Local energies for the transverse-field Ising model on a graph of five sites and six bonds

The bonds ⟨ij⟩ are 1–2, 1–3, 2–3, 2–4, 3–4, 4–5. With Pauli matrices, H = Σ J ZᵢZⱼ − Σ h Xᵢ. Enclose the lowest eigenvalue E₀ for
  (a) J = −1; h = 4
  (b) J = −2; h = 3

Bounds are rounded outwards (lower ones down, upper ones up). Percentages come from the rounded numbers as printed.

(a) No off-diagonal element is positive, so by Perron–Frobenius some ground state is nonnegative and has every symmetry. Up to the site permutation (2 3), and flipping all spins, the amplitudes (with their weights) are ψ₁ on ↑↑↑↑↑ (2), ψ₂ on ↓↑↑↑↑ (2), ψ₃ on ↑↓↑↑↑ (4), ψ₄ on ↑↑↑↓↑ (2), ψ₅ on ↑↑↑↑↓ (2), ψ₆ on ↓↓↑↑↑ (4), ψ₇ on ↓↑↑↓↑ (2), ψ₈ on ↓↑↑↑↓ (2), ψ₉ on ↑↓↓↑↑ (2), ψ₁₀ on ↑↓↑↓↑ (4), ψ₁₁ on ↑↓↑↑↓ (4), ψ₁₂ on ↑↑↑↓↓ (2). The weight w counts the configurations that share an amplitude. H is symmetric for the squared norm Σ wψ², and ⟨H⟩ = Σ wψ(Hψ)/Σ wψ². On the amplitudes, H acts as
  (Hψ)₁ = −6ψ₁ − 4ψ₂ − 8ψ₃ − 4ψ₄ − 4ψ₅
  (Hψ)₂ = −4ψ₁ − 2ψ₂ − 8ψ₆ − 4ψ₇ − 4ψ₈
  (Hψ)₃ = −4ψ₁ − 4ψ₆ − 4ψ₉ − 4ψ₁₀ − 4ψ₁₁
  (Hψ)₄ = −4ψ₁ − 4ψ₇ − 8ψ₁₀ − 4ψ₁₂
  (Hψ)₅ = −4ψ₁ − 4ψ₅ − 4ψ₈ − 8ψ₁₁ − 4ψ₁₂
  (Hψ)₆ = −4ψ₂ − 4ψ₃ − 4ψ₁₀ − 4ψ₁₁ − 4ψ₁₂
  (Hψ)₇ = −4ψ₂ − 4ψ₄ + 4ψ₇ − 4ψ₉ − 8ψ₁₁
  (Hψ)₈ = −4ψ₂ − 4ψ₅ − 4ψ₉ − 8ψ₁₀
  (Hψ)₉ = −8ψ₃ − 4ψ₇ − 4ψ₈ + 2ψ₉ − 4ψ₁₂
  (Hψ)₁₀ = −4ψ₃ − 4ψ₄ − 4ψ₆ − 4ψ₈ + 2ψ₁₀ − 4ψ₁₁
  (Hψ)₁₁ = −4ψ₃ − 4ψ₅ − 4ψ₆ − 4ψ₇ − 4ψ₁₀ + 2ψ₁₁
  (Hψ)₁₂ = −4ψ₄ − 4ψ₅ − 8ψ₆ − 4ψ₉ − 2ψ₁₂
The row sums are −26, −22, −20, −20, −24, −20, −16, −20, −18, −18, −18, −22, so E₀ ≥ −26 (Gershgorin).

For any positive ψ, the lowest level is a weighted average of the entry-by-entry ratios Hψ/ψ, as the overlap of ψ with that nonnegative ground state shows. So the least ratio is a lower bound (Barta), while ⟨H⟩ is an upper bound. ψ = (6, 5, 4, 5, 6, 4, 4, 5, 4, 4, 4, 5) gives Hψ = (−132, −102, −88, −92, −120, −88, −72, −92, −80, −80, −80, −102), with ratios −22, −20.4, −22, −18.4, −20, −22, −18, −18.4, −20, −20, −20, −20.4. The least gives E₀ ≥ −22, and ⟨H⟩ = (−1584 − 1020 − 1408 − 920 − 1440 − 1408 − 576 − 920 − 640 − 1280 − 1280 − 1020)/(72 + 50 + 64 + 50 + 72 + 64 + 32 + 50 + 32 + 64 + 64 + 50) = −1687/83 ≤ −20.3253.

ψ = (15, 12, 10, 10, 13, 10, 8, 10, 9, 9, 9, 11) gives Hψ = (−310, −236, −208, −208, −268, −204, −164, −208, −178, −178, −182, −230), with ratios of about −20.67, −19.67, −20.8, −20.8, −20.62, −20.4, −20.5, −20.8, −19.78, −19.78, −20.22, −20.91. The least gives E₀ ≥ −230/11 ≥ −20.9091, and ⟨H⟩ = (−9300 − 5664 − 8320 − 4160 − 6968 − 8160 − 2624 − 4160 − 3204 − 6408 − 6552 − 5060)/(450 + 288 + 400 + 200 + 338 + 400 + 128 + 200 + 162 + 324 + 324 + 242) ≤ −20.4224.

Hence −20.9091 ≤ E₀ ≤ −20.4224, a gap of 3.4% of the trial energy's depth below the best unsymmetrized configuration (at −6). Numerically (uncertified) E₀ ≈ −20.4303, so the lower bound has 98% of the slack.

(b) Now
  (Hψ)₁ = −12ψ₁ − 3ψ₂ − 6ψ₃ − 3ψ₄ − 3ψ₅
  (Hψ)₂ = −3ψ₁ − 4ψ₂ − 6ψ₆ − 3ψ₇ − 3ψ₈
  (Hψ)₃ = −3ψ₁ − 3ψ₆ − 3ψ₉ − 3ψ₁₀ − 3ψ₁₁
  (Hψ)₄ = −3ψ₁ − 3ψ₇ − 6ψ₁₀ − 3ψ₁₂
  (Hψ)₅ = −3ψ₁ − 8ψ₅ − 3ψ₈ − 6ψ₁₁ − 3ψ₁₂
  (Hψ)₆ = −3ψ₂ − 3ψ₃ − 3ψ₁₀ − 3ψ₁₁ − 3ψ₁₂
  (Hψ)₇ = −3ψ₂ − 3ψ₄ + 8ψ₇ − 3ψ₉ − 6ψ₁₁
  (Hψ)₈ = −3ψ₂ − 3ψ₅ − 3ψ₉ − 6ψ₁₀
  (Hψ)₉ = −6ψ₃ − 3ψ₇ − 3ψ₈ + 4ψ₉ − 3ψ₁₂
  (Hψ)₁₀ = −3ψ₃ − 3ψ₄ − 3ψ₆ − 3ψ₈ + 4ψ₁₀ − 3ψ₁₁
  (Hψ)₁₁ = −3ψ₃ − 3ψ₅ − 3ψ₆ − 3ψ₇ − 3ψ₁₀ + 4ψ₁₁
  (Hψ)₁₂ = −3ψ₄ − 3ψ₅ − 6ψ₆ − 3ψ₉ − 4ψ₁₂
The row sums are −27, −19, −15, −15, −23, −15, −7, −15, −11, −11, −11, −19, so E₀ ≥ −27.

ψ = (6, 3, 3, 3, 4, 2, 2, 2, 2, 2, 2, 3) gives Hψ = (−120, −54, −42, −45, −77, −39, −20, −39, −31, −28, −31, −51), with ratios −20, −18, −14, −15, −19.25, −19.5, −10, −19.5, −15.5, −14, −15.5, −17. The least gives E₀ ≥ −20, and ⟨H⟩ = (−1440 − 324 − 504 − 270 − 616 − 312 − 80 − 156 − 124 − 224 − 248 − 306)/(72 + 18 + 36 + 18 + 32 + 16 + 8 + 8 + 8 + 16 + 16 + 18) = −2302/133 ≤ −17.3082.

ψ = (20, 9, 7, 7, 13, 6, 4, 7, 5, 5, 5, 8) gives Hψ = (−369, −165, −123, −126, −239, −102, −61, −111, −79, −76, −85, −143), with ratios of about −18.45, −18.33, −17.57, −18, −18.38, −17, −15.25, −15.86, −15.8, −15.2, −17, −17.875. The least gives E₀ ≥ −18.45, and ⟨H⟩ = (−14760 − 2970 − 3444 − 1764 − 6214 − 2448 − 488 − 1554 − 790 − 1520 − 1700 − 2288)/(800 + 162 + 196 + 98 + 338 + 144 + 32 + 98 + 50 + 100 + 100 + 128) ≤ −17.7827.

Hence −18.45 ≤ E₀ ≤ −17.7827, a gap of 12% of the trial energy's depth below the best unsymmetrized configuration (at −12). Numerically E₀ ≈ −17.8678, so the lower bound has 87% of the slack.